Lower bounds from spin-reflection positivity for a 16-site piece of the square lattice in the attractive Hubbard model

The sites, with one orbital each, lie on a square grid:

 1   2       3   4
 5   6   7   8   9  10
    11  12  13  14
    15  16

The 21 nearest-neighbour bonds are 1–2, 3–4, 5–6–7–8–9–10, 11–12–13–14, 15–16, 1–5, 2–6, 3–8, 4–9, 6–11, 7–12, 8–13, 9–14, 11–15 and 12–16. The Hamiltonian is H = −Σ tᵢⱼhᵢⱼ + U Σ nᵢ↑nᵢ↓, where hᵢⱼ = Σσ (c†ᵢσ cⱼσ + h.c.) hops along a bond. The hopping tᵢⱼ is −0.2 on the diagonals 1–6, 2–5, 2–7, 3–7, 3–9, 4–8, 4–10, 5–11, 6–12, 7–11, 7–13, 8–12, 8–14, 9–13, 10–14, 11–16, 12–15 and 13–16, and 1 on the other bonds, with U = −2.

E(N) is the lowest energy of this finite lattice model with N electrons. We certify E(4) and its even neighbours.

Bounds are rounded outwards (lower ones down, upper ones up), unless marked ≈. Differences and percentages come from the printed numbers, and errors marked < are rounded up.

Every multiplet of 4 electrons has a state with two of each spin. Its amplitudes form a 120×120 matrix W, indexed by the up and down occupations a and b. H acts as L(W) = TW + WT + D∘W, where T is the one-body operator for two spinless fermions, ∘ multiplies entries and D(a, b) = −2a·b. So D is minus a Gram matrix.

Replacing a Hermitian W by |W| can't raise that term and changes no other, so some lowest state has W₀ ⪰ 0 (Lieb). If W ≻ 0 and L(W) ⪰ eW, then E(4) tr(W₀W) = tr(W₀L(W)) ≥ e tr(W₀W). This matrix form of Barta's bound needs only 120×120 factorizations for 14,400 amplitudes. The one-electron levels are −2.518, −2.108, −1.764, −1.224, −1.061, −0.879, −0.645, −0.323, −0.208, −0.011, 0.472, 1.025, 1.121, 1.998, 2.668 and 3.456. W = 1 has L(W) = 2T − 4, so the lowest two give e ≈ 2×(−4.626) − 4 = −13.252. The best determinant found gives −9.99527 and a converged Lanczos vector −10.31784. Errors below are measured from the latter, as shares of the correlation energy between the two, 0.32257.

The matrix exp(−βT) is a number-projected BCS state, and multiplying its entries by exp(−gD), a Gutzwiller factor, keeps it positive. With tr W² = 1 and δ = 10⁻⁷ added to the diagonal, the largest e and the Rayleigh quotient bracket E(4) (a dash is below −100):

β | g = 0 | g = 0.05 | g = 0.1 | g = 0.2 | g = 0.3
0.3 | [−11.6, −7.8] | [−11.7, −7.6] | [−11.8, −7.4] | [−12.0, −7.0] | [−12.1, −6.5]
0.5 | [−14.2, −8.8] | [−11.13, −8.7] | [−11.22, −8.5] | [−11.5, −8.1] | [−11.7, −7.6]
0.7 | [−53, −9.38] | [−13.7, −9.32] | [−10.92, −9.2] | [−11.10, −8.8] | [−11.29, −8.4]
1.5 | [–, −9.94] | [−31, −10.03] | [−14.6, −10.06] | [−10.65, −9.99] | [−10.75, −9.72]
3 | [–, −9.98] | [−39, −10.09] | [−23, −10.17] | [−15.4, −10.21] | [−13.2, −10.08]
10 | [–, −9.94] | [−70, −10.04] | [−50, −10.12] | [−40, −10.18] | [−35, −10.10]

The best lower bound here, at β = 1.5 and g = 0.2, errs by 103%, and the best upper bound, at β = 3 and g = 0.2, by 33%. The latter state's own lower bound is worse than that of W = 1. Lanczos vectors grown from W = 1 needn't be positive, so δ is tuned for their lower bounds.

steps | least eigenvalue of W | δ | E(4) ≥ | error | E(4) ≤ | error
4 | −0.04 | 0.1 | −11.34 | 317% | −9.155 | 360%
8 | −0.01 | 0.1 | −10.72 | 125% | −10.192 | 39%
12 | −0.006 | 0.1 | −11.29 | 301% | −10.301 | 5.2%
16 | −6×10⁻⁴ | 0.01 | −10.69 | 115% | −10.3164 | 0.45%
24 | −3×10⁻⁶ | 0.001 | −10.44 | 38% | −10.31779 | 0.016%
32 | 2×10⁻⁵ | 10⁻⁴ | −10.3237 | 1.8% | −10.31784 | <0.004%

After 81 Lanczos steps, W's eigenvalues begin 0.929, 0.235, 0.160, 0.114 and 0.106. With δ = 10⁻⁷ it proves −10.31786 ≤ E(4) ≤ −10.31784, in 0.1 s. Other sectors go the same way.

N | size of W | free electrons | E(N) ≥ | E(N) ≤ | E(N) − E(N − 2)
2 | 16 | −5.036 | −5.4201 | −5.4200 | –
4 | 120 | −9.252 | −10.3179 | −10.3178 | [−4.8979, −4.8977]
6 | 560 | −12.780 | −14.7287 | −14.7286 | [−4.4109, −4.4107]

So at N = 4 the next pair costs 0.4868 to 0.4872 more than the last, against 0.688 for free electrons.